A particle in a convex heptagon

The vertices are A(0, 0), B(5, 0), C(6, 1), D(6, 2), E(5, 4), F(1, 5) and G(0, 2). Bound the lowest eigenvalue λ of the continuum −∇² with hard walls.

Bounds are rounded outwards (lower ones down, upper ones up), and mean energies are rounded up. Gaps and errors come from the printed bounds.

Each side has a linear function d that vanishes on it, and a point's distance from it is d/|∇d|.

side | function | length | value at (3, 2) | length/distance
AB | d₁ = y | 5 | 2 | 5/2
BC | d₂ = y + 5 − x | √2 | 4 | 1/2
CD | d₃ = 6 − x | 1 | 3 | 1/3
DE | d₄ = 14 − 2x − y | √5 | 6 | 5/6
EF | d₅ = 21 − x − 4y | √17 | 10 | 17/10
FG | d₆ = 3x + 2 − y | √10 | 9 | 10/9
GA | d₇ = x | 2 | 3 | 2/3

The area is S = 24, the perimeter P = 18.9357, and the last column adds up to Q = 7.6444. As 13d₁ + 3d₅ + d₆ = 65, the inradius is R ≤ 65/(13 + 3√17 + √10) ≤ 2.279. With j = 2.4048255… the first zero of J₀, the classical inequalities for convex regions give:

name | inequality | bound
Hersch | λ ≥ (π/2R)² | 0.4750
Makai | λ ≥ (πP/4S)² | 0.3839
Faber–Krahn | λ ≥ πj²/S | 0.7570
Pólya–Szegő | λ ≤ j²Q/2S | 0.9211
Pólya | λ ≤ (πP/2S)² | 1.536

Next, |∇ψ|² = (∂yψ)² + (∂xψ)². The longest chords in these directions are 5×(0, 1) (between F and (1, 0)) and 6×(1, 0) (between G and D). On a chord t×v, the squared derivative along v costs at least π²/t², so λ ≥ π²(1/25 + 1/36) ≥ 0.6689.

Barta's bound is the infimum of −∇²φ/φ for a positive φ. With φ = d₁ d₃^0.9 d₄^0.1 d₅^0.9 d₆^0.5 d₇^0.5 that ratio is

0.09/d₃² + 0.45/d₄² + 1.53/d₅² + 2.5/d₆² + 0.25/d₇² + 0.2/(d₁d₄) + 7.2/(d₁d₅) + 1/(d₁d₆) − 0.36/(d₃d₄) − 1.62/(d₃d₅) + 2.7/(d₃d₆) + 0.9/(d₃d₇) − 1.08/(d₄d₅) + 0.5/(d₄d₆) + 0.2/(d₄d₇) − 0.9/(d₅d₆) + 0.9/(d₅d₇) − 1.5/(d₆d₇).

Exact Bernstein coefficients on 21 triangles show it to be at least 0.609. At (3.2, 2.3), where d = (2.3, 4.1, 2.8, 5.3, 8.6, 9.3, 3.2), it is 0.6106. This bound is below Faber–Krahn's.

Crouzeix–Raviart elements prove λ₂ ≥ 1.77, so Temple's bound is mean − variance/(1.77 − mean). The trial states are d₁d₂d₃d₄d₅d₆d₇ times a polynomial. The mean energy and variance below belong to the polynomial that is best for Temple, and Rayleigh's upper bound has its own.

degree | terms | mean | variance | Temple | Rayleigh | gap/Rayleigh | time
0 | 1 | 0.9209 | 0.38935 | 0.4623 | 0.9209 | 50% | 9 ms
1 | 3 | 0.8978 | 0.31057 | 0.5417 | 0.8964 | 40% | 8 ms
2 | 6 | 0.8757 | 0.2777 | 0.5651 | 0.8507 | 34% | 9 ms
4 | 15 | 0.8751 | 0.2285 | 0.6197 | 0.8349 | 26% | 20 ms
6 | 28 | 0.8675 | 0.191 | 0.6558 | 0.8297 | 21% | 30 ms
8 | 45 | 0.86081 | 0.160 | 0.6848 | 0.8278 | 17% | 50 ms

Lehmann–Goerisch with 861 quintic finite-element functions gives 0.8263334 ≤ λ ≤ 0.8263350. Measured from the latter, Temple's error at degree 8 is about 97 times Rayleigh's. At G, with 161.6°, ψ grows as r^1.11, but these polynomials as r².